Classical spins with Dzyaloshinskii–Moriya terms on the NbO net, with J₁, D₁ and J₃

The infinite NbO net consists of the integer points (x, y, z) with one or two odd coordinates, with metric R² = x² + y² + z². Each site has a classical unit vector S in three dimensions, and each pair of class 1 has the energy J₁ S·S′ + D₁ n·(S×S′) and each pair of class 3 has the energy J₃ S·S′. For the separation (x, y, z) from S to S′, n is the shortest integer vector along it.

class | R² | example | pairs per site
1 | 1 | (1,0,0) to (1,1,0) | 2
3 | 3 | (1,1,0) to (0,0,1) | 4

Bound the ground-state energy per site, E₀, for (J₁, D₁, J₃) = (3, −3, 2), (−1, 3, 2), (−6, 1, 2) and (5, −3, −1).

Decimal bounds are rounded outwards (lower ones down, upper ones up). Gaps come from the printed bounds.

The Luttinger–Tisza method relaxes |S| = 1 on every site to ⟨|S|²⟩ = 1 on average. The energy is then a quadratic form in Fourier modes, so E₀ ≥ min λ(k), where λ is the lowest eigenvalue of Λ = ½ Σ M e^(ik·r), summed over the separations r from one sublattice to another, with M the matrix of a bond S·MS′. Here k·r = ux + vy + wz, and the sublattices are those of (0,0,1), (0,1,0) and (1,0,0). The nonzero upper entries are
Λ(1x,1x) = Λ(1y,1y) = Λ(1z,1z) = Λ(2x,2x) = Λ(2y,2y) = Λ(2z,2z) = Λ(3x,3x) = Λ(3y,3y) = Λ(3z,3z) = 4J₃ cos u cos v cos w
Λ(1x,2x) = Λ(1y,2y) = Λ(1z,2z) = J₁ cos u
Λ(1x,3x) = Λ(1y,3y) = Λ(1z,3z) = J₁ cos v
Λ(1x,3z) = −D₁ i sin v
Λ(1y,2z) = D₁ i sin u
Λ(1z,2y) = −D₁ i sin u
Λ(1z,3x) = D₁ i sin v
Λ(2x,3x) = Λ(2y,3y) = Λ(2z,3z) = J₁ cos w
Λ(2x,3y) = D₁ i sin w
Λ(2y,3x) = −D₁ i sin w

Symmetric points of the zone, with some exact eigenvalues, are:
k₁ = (0°, 0°, 0°): 4J₃ − J₁ (×6), 2J₁ + 4J₃ (×3)
k₂ = (180°, 0°, 0°): −2J₁ − 4J₃ (×3), J₁ − 4J₃ (×6)
k₃ = (90°, 90°, 0°): −J₁, J₁, and seven more
k₄ = (90°, 90°, 90°): −D₁ (×3), 0, D₁ (×3), and two more

For (3, −3, 2), the largest singular value of M is √18 in class 1 and 2 in class 3, so term by term E₀ ≥ −2·√18 − 4·2 ≥ −16.49.
In floating point, λ = 5, −14, −5.1962, −5.1962 at the symmetric points. The least found is −14.2050, at k = (168.3°, 0°, 0°). A grid of N steps along each reciprocal period misses at most B(2π/N)²/8, where B sums bounds on Λ's second derivatives in those phases. With B = 21, the grids N = 8, 64, 256 (refined only where needed, in interval arithmetic) have the least λ = −14, −14.2049, −14.2050, and so prove E₀ ≥ −15.7, −14.231, −14.2066, in 3 s.
Collinear spins with periods (2,0,0), (0,2,0), (0,0,2), pointing along [0,−1,0] at (1,0,0), (0,1,0), (0,0,1); [0,1,0] at (1,1,0), (1,0,1), (0,1,1), have energies per site, coupling by coupling, of (−6, 0, −8) and E = −14. Coplanar spins at azimuth k·r + φ on the site at r (one φ for each sublattice), with k = (173.3°, −6.7°, −6.7°), φ = (0°, 0°, 180°), all at polar angle 90° (as whenever none is given), turning right-handedly about (1,1,1) and averaged over a common phase, have energies (−5.95902, −0.40416, −7.83721) and E ≤ −14.2003. So −14.2066 ≤ E₀ ≤ −14.2003. Relative to the size of the upper bound, the gaps were 16% (terms) and 0.044% (Luttinger–Tisza).

For (−1, 3, 2), the largest singular value of M is √10 in class 1 and 2 in class 3, so term by term E₀ ≥ −2·√10 − 4·2 ≥ −14.33.
Here λ = 6, −9, −4.3589, −5.1962 at the symmetric points. The least found is −9.4868, at k = (161.6°, 0°, 0°). With B = 18, the grids N = 8, 64, 8192 have the least λ = −9.2086, −9.48332, −9.4868, and so prove E₀ ≥ −10.6, −9.506, −9.4869, in 3 s. The eigenvector there would need |S|² = (3/2, 3/2, 0) on the sublattices.
Coplanar spins with periods (2,0,0), (0,2,0), (0,0,2), pointing along [−1,0,1] at (1,0,0); [1,−1,0] at (0,1,0); [0,1,−1] at (0,0,1); [0,−1,1] at (1,1,0); [−1,1,0] at (1,0,1); [1,0,−1] at (0,1,1), have energies (−1, 0, −8) and E = −9. Coplanar spins with k = (180°, 0°, −10.4°), φ = (0°, −109.1°, −70.9°), turning right-handedly about (0,0,1) and averaged over a common phase, have energies (−0.95159, −0.28372, −7.86857) and E ≤ −9.1038. So −9.4869 ≤ E₀ ≤ −9.1038. The gaps were 57% (terms) and 4.2% (Luttinger–Tisza).

For (−6, 1, 2), the largest singular value of M is √37 in class 1 and 2 in class 3, so term by term E₀ ≥ −2·√37 − 4·2 ≥ −20.17.
Here λ = −4, −14, −6.1644, −1.7321 at the symmetric points. The least found is −14.0365, at k = (177.2°, 2.8°, 2.8°). With B = 45/2, the grids N = 8, 64, 8192 have the least λ = −14, −14.0346, −14.03648, and so prove E₀ ≥ −15.8, −14.062, −14.0365, in 4 s. The eigenvector there is elliptical, with axis ratio 0.67 on the first sublattice.
Coplanar spins with periods (2,0,0), (0,2,0), (0,0,2), pointing along [−1,−1,0] at (1,0,0); [1,0,1] at (0,1,0); [0,1,−1] at (0,0,1); [0,−1,1] at (1,1,0); [−1,0,−1] at (1,0,1); [1,1,0] at (0,1,1), have energies (−6, 0, −8) and E = −14. Coplanar spins with k = (178.1°, 0°, 0°), φ = (0°, 120.3°, 60.2°), turning right-handedly about (1,0,0) and averaged over a common phase, have energies (−5.9988, −0.0112, −7.9956) and E ≤ −14.0056. So −14.0365 ≤ E₀ ≤ −14.0056. The gaps were 44% (terms) and 0.22% (Luttinger–Tisza).

For (5, −3, −1), the largest singular value of M is √34 in class 1 and 1 in class 3, so term by term E₀ ≥ −2·√34 − 4·1 ≥ −15.67.
Here λ = −9, −6, −6.5574, −5.1962 at the symmetric points. The least found is −9.5886, at k = (15.5°, 15.5°, 15.5°). With B = 18, the grids N = 8, 64, 8192 have the least λ = −9.4880, −9.5852, −9.5886, and so prove E₀ ≥ −10.9, −9.607, −9.5887, in 5 s. The eigenvector there is elliptical, with axis ratio 0.64 on the first sublattice.
Coplanar spins with periods (1,1,1), (1,−1,1), (−1,1,1), pointing along [−1,0,−1] at (1,0,0); [1,−1,0] at (0,1,0); [0,1,1] at (0,0,1), have energies (−5, 0, −4) and E = −9. Coplanar spins with k = (0°, 0°, −11.1°), φ = (0°, −117.1°, 117.1°), turning right-handedly about (0,0,1) and averaged over a common phase, have energies (−4.9503, −0.2252, −3.9252) and E ≤ −9.1007. So −9.5887 ≤ E₀ ≤ −9.1007. The gaps were 72% (terms) and 5.4% (Luttinger–Tisza).